Ground-state bootstrap of two coupled Kerr oscillators

Bosonic modes a and b have, with no cut-off on the number of quanta,
  H = a†²a² + b†²b² − 0.5(a†b† + ab).
Bound its lowest eigenvalue E₀ on both sides.

Bounds, including derived ones, are rounded outwards (lower ones down, upper ones up). Widths and growth factors come from the printed numbers.

H conserves a†a − b†b. Means are taken in a ground state, averaged over all phase rotations that fix H, (a, b) → (b, a) and complex conjugation, so they are real. The equations of motion are
  [a, H] = 2a†a² − 0.5b†
  [b, H] = 2b†b² − 0.5a†
Stationarity, ⟨[O, H]⟩ = 0, gives
  O = ab: 2⟨a†a²b⟩ + 2⟨b†ab²⟩ − 0.5⟨a†a⟩ − 0.5⟨b†b⟩ − 0.5 = 0
No operator lowers the ground energy, so ⟨O†[H, O]⟩ ≥ 0:
  O = a: −2⟨a†²a²⟩ + 0.5⟨ab⟩ ≥ 0
  O = a†: 2⟨a†²a²⟩ + 4⟨a†a⟩ − 0.5⟨ab⟩ ≥ 0
  O = a†a: 0.5⟨ab⟩ ≥ 0
  O = a†b: 2⟨a†²b†a²b⟩ − 2⟨a†b†²ab²⟩ + 0.5⟨a†a²b⟩ + 4⟨a†b†ab⟩ − 0.5⟨b†ab²⟩ − 2⟨b†²b²⟩ + ⟨ab⟩ ≥ 0

For a short certificate, H equals −0.64 + Σ v†Gv, where the positive pivots of G's Gaussian elimination show that it is a sum of squares:
  v = (ab, b†b, a†a, a†b†, 1), G = [0.394, 0.1748, 0.15552, −0.0264, −0.496; 0.1748, 0.379, −0.23511, −0.0108, −0.21266; 0.15552, −0.23511, 0.372, −0.0122, −0.20484; −0.0264, −0.0108, −0.0122, 0.00222, 0.03364; −0.496, −0.21266, −0.20484, 0.03364, 0.635], pivots ≈ 0.39, 0.30, 0.0038, 2.6×10⁻⁴, 0.0097
    v†Gv = 0.372a†²a² + 0.14332(a†²b†a + a†a²b) − 0.0264(a†²b†² + a²b²) − 0.074a†b†ab + 0.164(a†b†²b + b†ab²) + 0.379b†²b² − 0.03546a†a − 0.48536(a†b† + ab) − 0.0441b†b + 0.63722
  v = (b², a†b, a†²), G = [0.621, −0.164, 0.0264; −0.164, 0.0441, −0.00732; 0.0264, −0.00732, 0.00139], pivots ≈ 0.62, 7.9×10⁻⁴, 1.1×10⁻⁴
    v†Gv = 0.00139a†²a² − 0.00732(a†²b†a + a†a²b) + 0.0264(a†²b†² + a²b²) + 0.0441a†b†ab − 0.164(a†b†²b + b†ab²) + 0.621b†²b² + 0.00556a†a − 0.01464(a†b† + ab) + 0.0441b†b + 0.00278
  v = (a², b†a), G = [0.62661, −0.136; −0.136, 0.0299], pivots ≈ 0.63, 3.8×10⁻⁴
    v†Gv = 0.62661a†²a² − 0.136(a†²b†a + a†a²b) + 0.0299a†b†ab + 0.0299a†a
So E₀ ≥ −0.64.

By themselves, squares O†O with O above degree 2 add nothing, since their leading terms can't cancel. They count in the rows that impose both ⟨O†O⟩ ≥ 0 and ⟨O†[H, O]⟩ ≥ 0. The table has the least and greatest ⟨H⟩ that the constraints allow, for all O up to a degree, from exactly checked semidefinite duals. The width between them is relative to 0.500, the best upper bound's gain over the best coherent state, whose energy is about −0.125.

constraints | free moments | lower | upper | width | seconds
squares only | 6 | −0.62513 | none | — | 0.04
both, degree 2 | 8 | −0.62513 | −0.190 | 0.87 | 0.08
both, degree 3 | 13 | −0.62512 | −0.450 | 0.35 | 0.2
both, degree 4 | 19 | −0.625000001 | −0.624999968 | 6.6×10⁻⁸ | 0.4

A trial state with 30 oscillator states a mode gives E₀ ≤ −0.624999999. With constraints left out at degree 3, each bound's distance from the opposite end of the best interval, [−0.625000001, −0.624999999], grows by the factor in brackets:

restriction | lower | upper
O above degree 2 only annihilates | −0.62513 (×1.1) | −0.249 (×2.1)
O above degree 2 has at most one creation operator | −0.62512 (×1.0) | −0.255 (×2.1)
no O above degree 2 mixes modes | −0.62513 (×1.1) | −0.193 (×2.5)
⟨O†[H, O]⟩ ≥ 0 only to degree 2, stationarity kept | −0.62512 (×1.0) | −0.259 (×2.1)
⟨O†O⟩ only to degree 2 | −0.62513 (×1.1) | −0.359 (×1.5)

With ⟨H⟩ at most the trial state's energy, the constraints bound other means, beside uncertified values.

mean of | certified at degree 3 | an optimum with squares only
a†a | [0.6498, 0.6547] | 0.65
a†²a² | [0.06242, 0.06263] | 0.063
a†b† + ab | [1.49969, 1.50051] | 1.50
a†b†ab | [0.7124, 0.7171] | 0.72

The best coherent state, rounded to a = 0.5 and b = 0.5, gives E₀ ≤ −0.125. On the Fock states |0, 0⟩, |1, 1⟩, |2, 2⟩, |3, 3⟩,
  H = [0, −0.5, 0, 0; −0.5, 0, −1, 0; 0, −1, 4, −1.5; 0, 0, −1.5, 12],
and the vector (0.8, 1, 0.22, 0.03) gives E₀ ≤ −0.62475. The ratio ⟨a†²a²⟩/⟨a†a⟩² is in [0.1456, 0.1484], so the number distribution is narrower than Poisson's. The covariance of a†a and b†b is positive, in [0.283, 0.295].